Dicke model of 5 qubits with a diamagnetic term

N = 5 qubits with Pauli matrices X, Y, Z couple to an untruncated mode through q = a + a† and y = ΣXᵢ/√N. In units of a's quantum,
H = a†a + 2ΣZᵢ + 0.1q² + 0.5qy.
Enclose the ground energy E over all spin sectors, and ⟨q²⟩.

Bounds and percentage ranges are rounded outwards (lower ends down, upper ends up), and product states' energies are rounded up. Gaps and percentage errors come from the printed numbers.

With |A|² = A†A, a†a = |a − a†|²/4 + q²/4 − 1/2, so the commuting coordinates x = (q, y) have the potential xᵀKx/4, with K = [1.4, 1; 1, 0]. The qubits' splitting is Δ = 4. If their total spin were an oscillator (Holstein–Primakoff), the squared frequencies would be the eigenvalues of diag(1, 4)(K + diag(0, 4)), so z² − 17.4z + 18.4 = 0 and z ≈ 1.13, 16.3. The unrounded roots estimate E as (Σ√z − 5)/2 − 10 ≈ −9.95152. A product state with ⟨X⟩ = 0, and each mode in its best Gaussian state, gives E ≤ −9.90839. Ritz's method on 486 permutation-symmetric states about it gives E ≤ −9.95125, a gain of C ≈ 0.0429.

From below, subtract |A|²/4 for one operator A on each mode and each qubit, as if the ground state were a Gaussian in x.
For a: A = (a − a†) + 1.116q + 0.197y. Its commutator leaves (1.116 − 1)/2 = 0.058.
For a qubit: A = −icY + 2.006(X − y/√5) + (0.391q + 1.996y)/√5. Its own X has the weight 2.006 + (1.996 − 2.006)/5 = 2.004, so c = 4/2.004 ≈ 1.996008 makes the commutator supply 2Z. In the sum over the group, Σ(X − y/√N)² = N − y² and its cross terms cancel, so the group costs 5(c² + 2.006²)/4 ≤ 10.01011.
Let W's rows be the linear forms in x that end each A. What is left of K is
K + diag(0, 2.006²) − WᵀW = [0.001663, −0.000288; −0.000288, 0.001211].
That is positive semidefinite, with the nonzero pivots 0.0017, 0.0012, so E ≥ 0.058 − 10.01011 = −9.95211.

With more digits, and with parts of W left out:
restriction | lower bound | gap/C | time
no x in the mode's A (adiabatic) | −10.501 | 13 | 10 ms
W diagonal | −10.442 | 11 | 9 ms
no q in the qubits' A | −10.094 | 3.3 | 9 ms
no y in the mode's A | −9.964 | 0.30 | 9 ms
no restriction | −9.95138 | 0.0030 | 9 ms
The oscillator estimate is too low by 0.32% to 0.63% of C.

Re-optimized squares give H + 0.01q² ≥ −9.94219 and H − 0.01q² ≥ −9.96074. Subtracting E ≤ −9.95125 and dividing shows 0.906 ≤ ⟨q²⟩ ≤ 0.949 in the ground state, where a's vacuum has 1.

With one thing changed, and C taken afresh in each row:
change | product state's energy (⟨X⟩ = 0) | oscillator estimate | E | gap/C
mode–qubit couplings × 0.25 | −9.9083920 | −9.9109482 | [−9.9109480, −9.9109473] | 2.7e-4
× 0.5 | −9.9083920 | −9.9187199 | [−9.9187130, −9.9187060] | 6.8e-4
× 0.75 | −9.908392 | −9.932036 | [−9.931997, −9.931960] | 0.0016
× 1.5 | −9.90839 | −10.01398 | [−10.01301, −10.01209] | 0.0089
× 2 | −9.9083 | −10.1304 | [−10.1242, −10.1183] | 0.028
each N × 4 | −39.908392 | −39.951518 | [−39.951484, −39.951450] | 7.9e-4
each N × 20 | −199.9083920 | −199.9515179 | [−199.9515136, −199.9515044] | 2.1e-4